# Finding the square that refutes an approximate density matrix: 6 electrons in 5 orbitals of cyclopropylamine

Cyclopropylamine (C₃H₇N, SMILES NC1CC1, with its heavy atoms numbered from the left). Bond lengths in Å: N–C2 1.43; N–H6 1.02. We keep 6 electrons in 5 localized RHF/cc-pVDZ orbitals, and freeze the other 26. Filled in the mean field: 1 = σ(N–C2), 2 = σ(N–H6), 3 = sp(N). Empty: 4 = σ*(N–H6), 5 = σ*(N–C2). Only the repulsion integrals that round to at least 20 millihartree in size are kept, and the mean field of the others is included in h.

H = Σ h_pq E_pq + ½ Σ (pq|rs) (E_pq E_rs − δ_qr E_ps), where E_pq = a†_p↑ a_q↑ + a†_p↓ a_q↓. It is defined by these rounded integrals, in units of 10 millihartree, with h_pq = h_qp and (pq|rs) = (qp|rs) = (rs|pq). Any others are zero.
h11 = −354, h22 = −350, h33 = −320, h44 = −244, h55 = −241, h12 = −21, h13 = −13, h14 = −6, h15 = −50, h23 = −15, h24 = −51, h25 = −6, h34 = −1, h35 = −2, h45 = 2
(11|11) = 76, (11|22) = 48, (11|33) = 53, (11|44) = 45, (11|55) = 68, (22|22) = 76, (22|33) = 53, (22|44) = 68, (22|55) = 46, (33|33) = 71, (33|44) = 50, (33|55) = 51, (44|44) = 66, (44|55) = 44, (55|55) = 68
(12|12) = 2, (13|13) = 4, (14|14) = 2, (15|15) = 17, (23|23) = 4, (24|24) = 17, (25|25) = 2, (34|34) = 3, (35|35) = 3, (45|45) = 2
(11|12) = 2, (11|15) = 4, (11|24) = 12, (11|25) = 3, (11|34) = −2, (11|35) = 3, (22|12) = 3, (22|14) = 3, (22|15) = 12, (22|23) = 2, (22|24) = 5, (22|34) = 3, (22|35) = −2, (33|13) = 4, (33|15) = 13, (33|23) = 4, (33|24) = 14, (33|45) = −3, (44|12) = 2, (44|14) = 2, (44|15) = 11, (44|24) = 2, (44|34) = 2, (55|24) = 12, (55|25) = 2, (55|34) = −2, (55|35) = 3
(12|14) = 2, (12|25) = 2, (12|45) = 2, (13|35) = 2, (14|45) = 2, (15|24) = 6, (23|34) = 2, (25|45) = 2

Proved bounds are rounded outwards. Means, estimates and other approximate numbers below are rounded one at a time, so a list of them can miss its exact total in the last digit, and one that shows as zero may just be small.

Several common approximations to the lowest energy E of 6 electrons aren't the energy of any state, so they can fall below E. When one does, its one- and two-electron density matrices must give a negative mean to some operator that is really nonnegative. The aim is to find a simple one, a square |A|² = A†A, since the same squares are what a rigorous lower bound would need.

## A trial state

H is small enough to diagonalize numerically, so we use the ground state and its energy to choose a short trial state, allowing up to six configurations and 20 determinants in all. For an upper bound, mix these configurations, where |2↑2↓0⟩ means a†_1↑ a†_1↓ a†_2↑ a†_3↑ a†_3↓ a†_4↓ acting on the vacuum, and so on:
φ1 = |22200⟩
φ2 = |20220⟩
φ3 = |02202⟩
φ4 = |↑↑2↓↓⟩ − |↑↓2↑↓⟩ − |↓↑2↓↑⟩ + |↓↓2↑↑⟩
φ5 = |2↑2↓0⟩ − |2↓2↑0⟩
φ6 = |22020⟩
The determinant |22200⟩ has the energy −2·354 − 2·350 − 2·320 + 76 + 76 + 71 + 4·48 + 4·53 + 4·53 − 2·2 − 2·4 − 2·4 = −1229. By the Slater–Condon rules, the lower triangle of ⟨φi|H + 1229|φj⟩ is
φ1: 0
φ2: 17, 180
φ3: 17, 0, 204
φ4: 24, 20, 20, 880
φ5: 4, −2, 0, −4, 208
φ6: 3, 4, 0, 0, −4, 153
Take ψ = 100 φ1 − 9 φ2 − 8 φ3 − 2 φ4 − 2 φ5 − 2 φ6. Then ⟨ψ|H + 1229|ψ⟩ = −36232 and ⟨ψ|ψ⟩ = 10173, so E ≤ −1229 − 36232/10173 ≤ −1232.56.

## Three approximations

For each excited configuration φk, let v be its matrix element with φ1, d its diagonal element in the matrix above, and s = ⟨φk|φk⟩. Second-order (Epstein–Nesbet) perturbation theory gives it the amplitude −v/d and lowers the energy by v²/d. Treating the excitations as independent solves each 2 × 2 problem with φ1 exactly, which lowers the energy by √((d/2s)² + v²/s) − d/2s. The coupled electron pair approximation CEPA(0) keeps the couplings between the excitations, and solves Σ_l K_kl t_l = −v_k, with K the excited configurations' block of the matrix above. Each excitation then lowers the energy by −v t. We confine all three methods to these configurations, which we picked from the single and double excitations of φ1 in the ground state.

| configuration | v | d | s | second order | independent | CEPA(0) t | −v t |
| --- | --- | --- | --- | --- | --- | --- | --- |
| φ2 | 17 | 180 | 1 | 1.606 | 1.591 | −0.0917 | 1.559 |
| φ3 | 17 | 204 | 1 | 1.417 | 1.407 | −0.08104 | 1.378 |
| φ4 | 24 | 880 | 4 | 0.655 | 0.653 | −0.02344 | 0.563 |
| φ5 | 4 | 208 | 2 | 0.077 | 0.077 | −0.021 | 0.084 |
| φ6 | 3 | 153 | 1 | 0.059 | 0.059 | −0.0178 | 0.053 |

The energies are about −1232.81 from second-order perturbation theory, −1232.79 from independent excitations and −1232.64 from CEPA(0). Diagonalizing gives E ≈ −1232.76 (computed, not proved), so two of them are too low. Consider second-order perturbation theory.

## Its density matrices

For u = φ1 + t φk, and E₁ the energy of φ1, ⟨u|H − E₁|u⟩ is 2tv + t²d, which is −v²/d at t = −v/d. So the method's energy is Σ w ⟨u|H|u⟩ for these unnormalized vectors u and weights w, with the amplitudes rounded:
u1 = φ1 − 0.094 φ2, with w = 1
u2 = φ1 − 0.083 φ3, with w = 1
u3 = φ1 − 0.027 φ4, with w = 1
u4 = φ1 − 0.019 φ5, with w = 1
u5 = φ1 − 0.02 φ6, with w = 1
u6 = φ1, with w = −4.019763
The last weight makes Σ w ⟨u|u⟩ = 1. With these rounded amplitudes, taking the means of all one- and two-electron operators by the same rule gives the energy −1232.81 and the occupations (1.983, 1.979, 1.999, 0.022, 0.017), after rounding. Only φ1 has a negative weight. So a square can be negative only if it is smaller on the other vectors, taken together, than on φ1, for their lengths.

## The search

Let P_pp = a_p↓ a_p↑ and P_pq = a_q↓ a_p↑ + a_p↓ a_q↑ remove singlet pairs, let R_pq = (√2 a_q↑ a_p↑, a_q↓ a_p↑ + a_q↑ a_p↓, √2 a_q↓ a_p↓) remove a triplet pair, and let S_pq = ½ a_p† σ a_q, with σ the Pauli matrices. Write P12 for P_pq with p = 1 and q = 2, and so on, and sum a vector's square over its components. Squares of the P and R make up the D condition, those of their adjoints the Q condition, and those of the E and S the G condition. In each of the six types P, R, P†, R†, E and S, start from an operator A that annihilates φ1, and an operator B that takes φ1, or another configuration, to the same place as A takes an excited configuration. The mean of |A + cB|² is least at c = −⟨A†B⟩/⟨B†B⟩, where it is ⟨A†A⟩ − ⟨A†B⟩²/⟨B†B⟩. To find such pairs, compute these means for every A that annihilates φ1 and every B of its type that doesn't, apart from the E_pp and S_pp.

Of the 34 pairs with |⟨A†B⟩| > 0.02 and ⟨B†B⟩ > 0.1, the table has the eight with the largest ⟨A†B⟩²/⟨B†B⟩, taking at most two of each type.

| A | B | ⟨A†A⟩ | ⟨A†B⟩ | ⟨B†B⟩ | least mean |
| --- | --- | --- | --- | --- | --- |
| P44 | P22 | 0.0092 | −0.0940 | 0.9875 | 0.0003 |
| P55 | P11 | 0.0069 | −0.0830 | 0.9902 | −0.0001 |
| P11† | P55† | 0.0069 | −0.0830 | 0.9902 | −0.0001 |
| P22† | P44† | 0.00884 | −0.09400 | 0.98713 | −0.0001 |
| E15 | E51 | 0.0196 | −0.1660 | 1.9862 | 0.0057 |
| E24 | E42 | 0.0249 | −0.1880 | 1.9815 | 0.0071 |
| S15 | S51 | 0.0103 | 0.1245 | 1.4853 | −0.0001 |
| S24 | S42 | 0.01325 | 0.14100 | 1.48069 | −0.0002 |

An operator can take part in several excitations, and then it needs a partner for each. So in each type, take up to ten operators from the leading pairs, and try every set of two to four of them that has an A and a B and is connected by means above 0.02 in size. The best set is the one whose matrix of means ⟨X†Y⟩ has the lowest eigenvalue, after a penalty for each extra operator. Of the 39 sets tried, here is the best in each type, unless it has only two operators, with the lower triangle of its matrix of means.

For removing a singlet pair:
P44: 0.0092
P24: 0.0000, 0.0081
P22: −0.0940, −0.0380, 0.9875
Before rounding, its lowest eigenvalue is about −0.0013.

For removing a triplet pair:
R14: 0.0620
R45: 0.0000, 0.0044
R12: −0.1140, 0.1620, 5.8904
Before rounding, its lowest eigenvalue is about −0.0002.

For adding a singlet pair:
P22†: 0.0088
P24†: 0.0000, 0.0073
P44†: −0.0940, 0.0380, 0.9871
Before rounding, its lowest eigenvalue is about −0.0018.

For adding a triplet pair:
R12†: 0.0044
R25†: 0.0000, 0.0596
R45†: 0.1620, 0.1140, 5.8880
Before rounding, its lowest eigenvalue is about −0.0003.

For moving an electron:
E15: 0.0196
E24: 0.0000, 0.0249
E42: −0.1080, −0.1880, 1.9815
E51: −0.1660, −0.1080, 0.0000, 1.9862
Before rounding, its lowest eigenvalue is about −0.0184.

## A negative square

Among the best sets of each type, the most negative eigenvalue is about −0.0184, and comes from moving an electron. Rounding its eigenvector gives the square
|E15 + 0.96 E24 + 0.14 E42 + 0.13 E51|²
Its matrix elements ⟨u|·|u⟩ in u1, u2, u3, u4, u5 and u6 are about 0.039051, 0.043888, 0.027223, 0.074383, 0.073014 and 0.073000. With their weights these add up to about −0.03588, and exact arithmetic confirms that the sum is negative. In ψ, which is a real state, the same square has the mean 0.00327.

## Result

So it is proved that no state, pure or mixed, has these density matrices: they break the G condition. The lowest eigenvalues of the whole D, Q and G matrices, in these operators, are about −0.0017, −0.0031 and −0.0195. Imposing all three conditions and minimizing gives a lower bound of about −1232.85 (computed, not proved), which is 0.04 below the approximate energy. So these squares rule out the method's density matrices, but this bound doesn't rule out its energy.

# The same method for 6 electrons in 5 orbitals of cyclopropylamine with its N–H5 and N–H6 bonds stretched to 1.65 Å

Cyclopropylamine (C₃H₇N, SMILES NC1CC1, with its heavy atoms numbered from the left), with its N–H5 and N–H6 bonds stretched from 1.01 to 1.65 Å. Bond lengths in Å: N–C2 1.43. We keep 6 electrons in 5 localized RHF/cc-pVDZ orbitals, and freeze the other 26. Filled in the mean field: 1 = σ(N–C2), 2 = σ(N–H6), 3 = sp(N). Empty: 4 = σ*(N–H6), 5 = σ*(N–C2). Only the repulsion integrals that round to at least 30 millihartree in size are kept, and the mean field of the others is included in h.

H = Σ h_pq E_pq + ½ Σ (pq|rs) (E_pq E_rs − δ_qr E_ps), where E_pq = a†_p↑ a_q↑ + a†_p↓ a_q↓. It is defined by these rounded integrals, in units of 10 millihartree, with h_pq = h_qp and (pq|rs) = (qp|rs) = (rs|pq). Any others are zero.
h11 = −352, h22 = −269, h33 = −329, h44 = −246, h55 = −229, h12 = −10, h13 = −21, h15 = −49, h23 = −15, h24 = −64, h34 = −7, h35 = −9, h45 = 2
(11|11) = 78, (11|22) = 42, (11|33) = 50, (11|44) = 43, (11|55) = 69, (22|22) = 53, (22|33) = 45, (22|44) = 52, (22|55) = 39, (33|33) = 79, (33|44) = 48, (33|55) = 49, (44|44) = 55, (44|55) = 40, (55|55) = 67
(12|12) = 3, (15|15) = 16, (23|23) = 4, (24|24) = 18, (34|34) = 4, (35|35) = 3
(11|15) = 6, (11|24) = 15, (11|35) = 4, (22|12) = 3, (22|15) = 8, (22|23) = 4, (22|24) = 3, (22|34) = 3, (33|15) = 13, (33|24) = 17, (33|45) = −4, (44|15) = 10, (44|23) = 3, (44|34) = 3, (55|24) = 14, (55|35) = 4
(15|24) = 6, (23|34) = 4

Several common approximations to the lowest energy E of 6 electrons aren't the energy of any state, so they can fall below E.

## A trial state

H is small enough to diagonalize numerically, so we use the ground state and its energy to choose a short trial state, allowing up to six configurations and 20 determinants in all. For an upper bound, mix these configurations, where |2↑↓20⟩ means a†_1↑ a†_1↓ a†_2↑ a†_3↓ a†_4↑ a†_4↓ acting on the vacuum, and so on:
φ1 = |22200⟩
φ2 = |20220⟩
φ3 = |02202⟩
φ4 = |↑↑2↓↓⟩ − |↑↓2↑↓⟩ − |↓↑2↓↑⟩ + |↓↓2↑↑⟩
φ5 = |2↑↓20⟩ − |2↓↑20⟩
φ6 = |22↑↓0⟩ − |22↓↑0⟩
The determinant |22200⟩ has the energy −2·352 − 2·269 − 2·329 + 78 + 53 + 79 + 4·42 + 4·50 + 4·45 − 2·3 − 2·4 = −1156. By the Slater–Condon rules, the lower triangle of ⟨φi|H + 1156|φj⟩ is
φ1: 0
φ2: 18, 70
φ3: 16, 0, 219
φ4: 24, 24, 24, 686
φ5: 0, −18, 0, 0, 150
φ6: −2, 0, 0, 0, 44, 84
Take ψ = 100 φ1 − 24 φ2 − 7 φ3 − 2 φ4 − 4 φ5 + 4 φ6. Then ⟨ψ|H + 1156|ψ⟩ = −64349 and ⟨ψ|ψ⟩ = 10705, so E ≤ −1156 − 64349/10705 ≤ −1162.01.

## Three approximations

| configuration | v | d | s | second order | independent | CEPA(0) t | −v t |
| --- | --- | --- | --- | --- | --- | --- | --- |
| φ2 | 18 | 70 | 1 | 4.6286 | 4.3573 | −0.26075 | 4.6935 |
| φ3 | 16 | 219 | 1 | 1.1689 | 1.1628 | −0.070495 | 1.1279 |
| φ4 | 24 | 686 | 4 | 0.8397 | 0.8356 | −0.023397 | 0.5615 |
| φ5 | 0 | 150 | 2 | 0.0000 | 0.0000 | −0.045 | 0.0000 |
| φ6 | −2 | 84 | 2 | 0.0476 | 0.0476 | 0.0475 | 0.0950 |

The energies are about −1162.68 from second-order perturbation theory, −1162.40 from independent excitations and −1162.48 from CEPA(0). Diagonalizing gives E ≈ −1162.44 (computed, not proved), so two of them are too low. Consider CEPA(0).

## Its density matrices

The linear equations make ⟨u|H − E₁|u⟩ stationary, for u = φ1 + Σ t φ and E₁ the energy of φ1, and its value is then Σ v t. So the method's energy is Σ w ⟨u|H|u⟩ for these unnormalized vectors u and weights w, with the amplitudes rounded:
u1 = φ1 − 0.261 φ2 − 0.07 φ3 − 0.023 φ4 − 0.045 φ5 + 0.047 φ6, with w = 1
u2 = φ1, with w = −0.083605
With these rounded amplitudes, taking the means of all one- and two-electron operators by the same rule gives the energy −1162.48 and the occupations (1.988, 1.858, 1.992, 0.151, 0.012), after rounding. Only φ1 has a negative weight. So a square can be negative only if it is smaller on u1 than on φ1, for their lengths.

## The search

Of the 40 pairs with |⟨A†B⟩| > 0.02 and ⟨B†B⟩ > 0.1, the table has the eight with the largest ⟨A†B⟩²/⟨B†B⟩, taking at most two of each type.

| A | B | ⟨A†A⟩ | ⟨A†B⟩ | ⟨B†B⟩ | least mean |
| --- | --- | --- | --- | --- | --- |
| P44 | P22 | 0.0722 | −0.2610 | 0.9257 | −0.0014 |
| R14 | R13 | 0.4495 | 0.2820 | 5.9388 | 0.4361 |
| R24 | R23 | 0.0254 | 0.2820 | 5.5474 | 0.0111 |
| P22† | P44† | 0.0681 | −0.2610 | 0.9213 | −0.0058 |
| R35† | R45† | 0.0254 | −0.2820 | 5.5148 | 0.0110 |
| E15 | E51 | 0.0140 | −0.1400 | 1.9902 | 0.0042 |
| E24 | E42 | 0.1445 | −0.5220 | 1.8512 | −0.0027 |
| S24 | S42 | 0.1052 | 0.3915 | 1.3853 | −0.0054 |

Of the 92 sets tried, here is the best in each type, unless it has only two operators, with the lower triangle of its matrix of means.

For removing a singlet pair:
P44: 0.0722
P22: −0.2610, 0.9257
P23: 0.0900, 0.0000, 1.8572
Before rounding, its lowest eigenvalue is about −0.0053.

For moving an electron:
E24: 0.1445
E42: −0.5220, 1.8512
E51: −0.0920, 0.0305, 1.9902
Before rounding, its lowest eigenvalue is about −0.0057.

For moving an electron with a spin matrix:
S24: 0.1052
S42: 0.3915, 1.3853
S43: −0.0675, 0.0000, 1.3835
Before rounding, its lowest eigenvalue is about −0.0081.

## A negative square

Among the best sets of each type, the most negative eigenvalue is about −0.0081, and comes from moving an electron with a spin matrix. Rounding its eigenvector gives the square
|S24 − 0.28 S42 + 0.05 S43|²
Its matrix elements ⟨u|·|u⟩ in u1 and u2 are about 0.00144 and 0.12135. With their weights these add up to about −0.00871, and exact arithmetic confirms that the sum is negative. In ψ, which is a real state, the same square has the mean 0.00312.

## Result

So it is proved that no state, pure or mixed, has these density matrices: they break the G condition. The lowest eigenvalues of the whole D, Q and G matrices, in these operators, are about −0.0057, −0.0066 and −0.0108. Imposing all three conditions and minimizing gives a lower bound of about −1162.58 (computed, not proved), which is 0.10 below the approximate energy. So these squares rule out the method's density matrices, but this bound doesn't rule out its energy.

# The same method for 6 electrons in 5 orbitals of cyclopropylamine with its N–H5 and N–H6 bonds stretched to 2.40 Å

Cyclopropylamine (C₃H₇N, SMILES NC1CC1, with its heavy atoms numbered from the left), with its N–H5 and N–H6 bonds stretched from 1.01 to 2.40 Å. Bond lengths in Å: N–C2 1.43. We keep 6 electrons in 5 localized RHF/cc-pVDZ orbitals, and freeze the other 26. Filled in the mean field: 1 = σ(N–C2), 2 = σ(N–H6), 3 = sp(N). Empty: 4 = σ*(N–H6), 5 = σ*(N–C2). Only the repulsion integrals that round to at least 20 millihartree in size are kept, and the mean field of the others is included in h.

H = Σ h_pq E_pq + ½ Σ (pq|rs) (E_pq E_rs − δ_qr E_ps), where E_pq = a†_p↑ a_q↑ + a†_p↓ a_q↓. It is defined by these rounded integrals, in units of 10 millihartree, with h_pq = h_qp and (pq|rs) = (qp|rs) = (rs|pq). Any others are zero.
h11 = −343, h22 = −223, h33 = −330, h44 = −228, h55 = −221, h13 = −24, h15 = −47, h23 = −7, h24 = −66, h34 = −4, h35 = −3, h45 = 1
(11|11) = 79, (11|22) = 37, (11|33) = 50, (11|44) = 41, (11|55) = 69, (22|22) = 41, (22|33) = 40, (22|44) = 42, (22|55) = 34, (33|33) = 78, (33|44) = 45, (33|55) = 48, (44|44) = 46, (44|55) = 38, (55|55) = 67
(12|12) = 2, (14|14) = 2, (15|15) = 17, (23|23) = 4, (24|24) = 18, (34|34) = 6, (35|35) = 4, (45|45) = 2
(11|13) = 2, (11|15) = 6, (11|24) = 17, (11|25) = 2, (11|35) = 5, (22|15) = 7, (22|23) = 2, (22|34) = 2, (33|15) = 14, (33|24) = 20, (33|25) = −2, (33|35) = −5, (33|45) = −3, (44|13) = 2, (44|15) = 8, (44|24) = 3, (44|34) = 2, (55|24) = 15, (55|35) = 4
(12|14) = 2, (12|23) = 2, (12|34) = 2, (12|45) = 2, (13|15) = 2, (14|23) = 2, (14|34) = 2, (14|45) = 2, (15|24) = 6, (23|34) = 5

Several common approximations to the lowest energy E of 6 electrons aren't the energy of any state, so they can fall below E.

## A trial state

H is small enough to diagonalize numerically, so we use the ground state and its energy to choose a short trial state, allowing up to six configurations and 20 determinants in all. For an upper bound, mix these configurations, where |2↑↓20⟩ means a†_1↑ a†_1↓ a†_2↑ a†_3↓ a†_4↑ a†_4↓ acting on the vacuum, and so on:
φ1 = |22200⟩
φ2 = |20220⟩
φ3 = |02202⟩
φ4 = |2↑↓20⟩ − |2↓↑20⟩
φ5 = |↑↑2↓↓⟩ − 2|↑↓2↑↓⟩ + |↑↓2↓↑⟩ + |↓↑2↑↓⟩ − 2|↓↑2↓↑⟩ + |↓↓2↑↑⟩
φ6 = |22020⟩
The determinant |22200⟩ has the energy −2·343 − 2·223 − 2·330 + 79 + 41 + 78 + 4·37 + 4·50 + 4·40 − 2·2 − 2·4 = −1098. By the Slater–Condon rules, the lower triangle of ⟨φi|H + 1098|φj⟩ is
φ1: 0
φ2: 18, 27
φ3: 17, 0, 208
φ4: 0, −14, 0, 108
φ5: 36, 24, 24, 0, 1578
φ6: 6, 4, 0, −10, 0, 112
Take ψ = 200 φ1 − 97 φ2 − 15 φ3 − 11 φ4 − 3 φ5 − 8 φ6. Then ⟨ψ|H + 1098|ψ⟩ = −536819 and ⟨ψ|ψ⟩ = 50048, so E ≤ −1098 − 536819/50048 ≤ −1108.72.

## Three approximations

| configuration | v | d | s | second order | independent | CEPA(0) t | −v t |
| --- | --- | --- | --- | --- | --- | --- | --- |
| φ2 | 18 | 27 | 1 | 12.00 | 9.00 | −0.7003 | 12.61 |
| φ3 | 17 | 208 | 1 | 1.39 | 1.38 | −0.0805 | 1.37 |
| φ4 | 0 | 108 | 2 | 0.00 | 0.00 | −0.094 | 0.00 |
| φ5 | 36 | 1578 | 12 | 0.82 | 0.82 | −0.0109 | 0.39 |
| φ6 | 6 | 112 | 1 | 0.32 | 0.32 | −0.037 | 0.22 |

The energies are about −1112.53 from second-order perturbation theory, −1109.52 from independent excitations and −1112.59 from CEPA(0). Diagonalizing gives E ≈ −1109.62 (computed, not proved), so two of them are too low. Consider CEPA(0).

## Its density matrices

The linear equations make ⟨u|H − E₁|u⟩ stationary, for u = φ1 + Σ t φ and E₁ the energy of φ1, and its value is then Σ v t. So the method's energy is Σ w ⟨u|H|u⟩ for these unnormalized vectors u and weights w, with the amplitudes rounded:
u1 = φ1 − 0.7 φ2 − 0.08 φ3 − 0.094 φ4 − 0.011 φ5 − 0.037 φ6, with w = 1
u2 = φ1, with w = −0.516893
With these rounded amplitudes, taking the means of all one- and two-electron operators by the same rule gives the energy −1112.59 and the occupations (1.986, 1.001, 1.980, 1.020, 0.014), after rounding. Only φ1 has a negative weight. So a square can be negative only if it is smaller on u1 than on φ1, for their lengths.

## The search

Of the 26 pairs with |⟨A†B⟩| > 0.02 and ⟨B†B⟩ > 0.1, the table has the eight with the largest ⟨A†B⟩²/⟨B†B⟩, taking at most two of each type.

| A | B | ⟨A†A⟩ | ⟨A†B⟩ | ⟨B†B⟩ | least mean |
| --- | --- | --- | --- | --- | --- |
| P44 | P22 | 0.5090 | −0.7000 | 0.4909 | −0.4892 |
| P44 | P23 | 0.5090 | 0.1880 | 1.0158 | 0.4742 |
| P22† | P44† | 0.4900 | −0.7000 | 0.4895 | −0.5110 |
| P23† | P44† | 0.0353 | 0.1880 | 0.4895 | −0.0369 |
| E24 | E42 | 0.99985 | −1.40000 | 0.98119 | −0.9977 |
| E24 | E43 | 0.9998 | 0.1880 | 0.9805 | 0.9638 |
| S24 | S42 | 0.74844 | 1.05000 | 0.73444 | −0.7527 |
| S34 | S42 | 0.0153 | −0.1410 | 0.7344 | −0.0118 |

Of the 65 sets tried, the best in each type has only two operators.

## A negative square

Among the best sets of each type, the most negative eigenvalue is about −0.4095, and comes from moving an electron. Rounding its eigenvector gives the square
|0.99 E24 + E42|²
Its matrix elements ⟨u|·|u⟩ in u1 and u2 are about 0.22293 and 2.00000. With their weights these add up to about −0.81086, and exact arithmetic confirms that the sum is negative. In ψ, which is a real state, the same square has the mean 0.45212.

## Result

So it is proved that no state, pure or mixed, has these density matrices: they break the G condition. The lowest eigenvalues of the whole D, Q and G matrices, in these operators, are about −0.2159, −0.2179 and −0.4264. Imposing all three conditions and minimizing gives a lower bound of about −1109.92 (computed, not proved), which rules out the approximate energy too, by 2.67.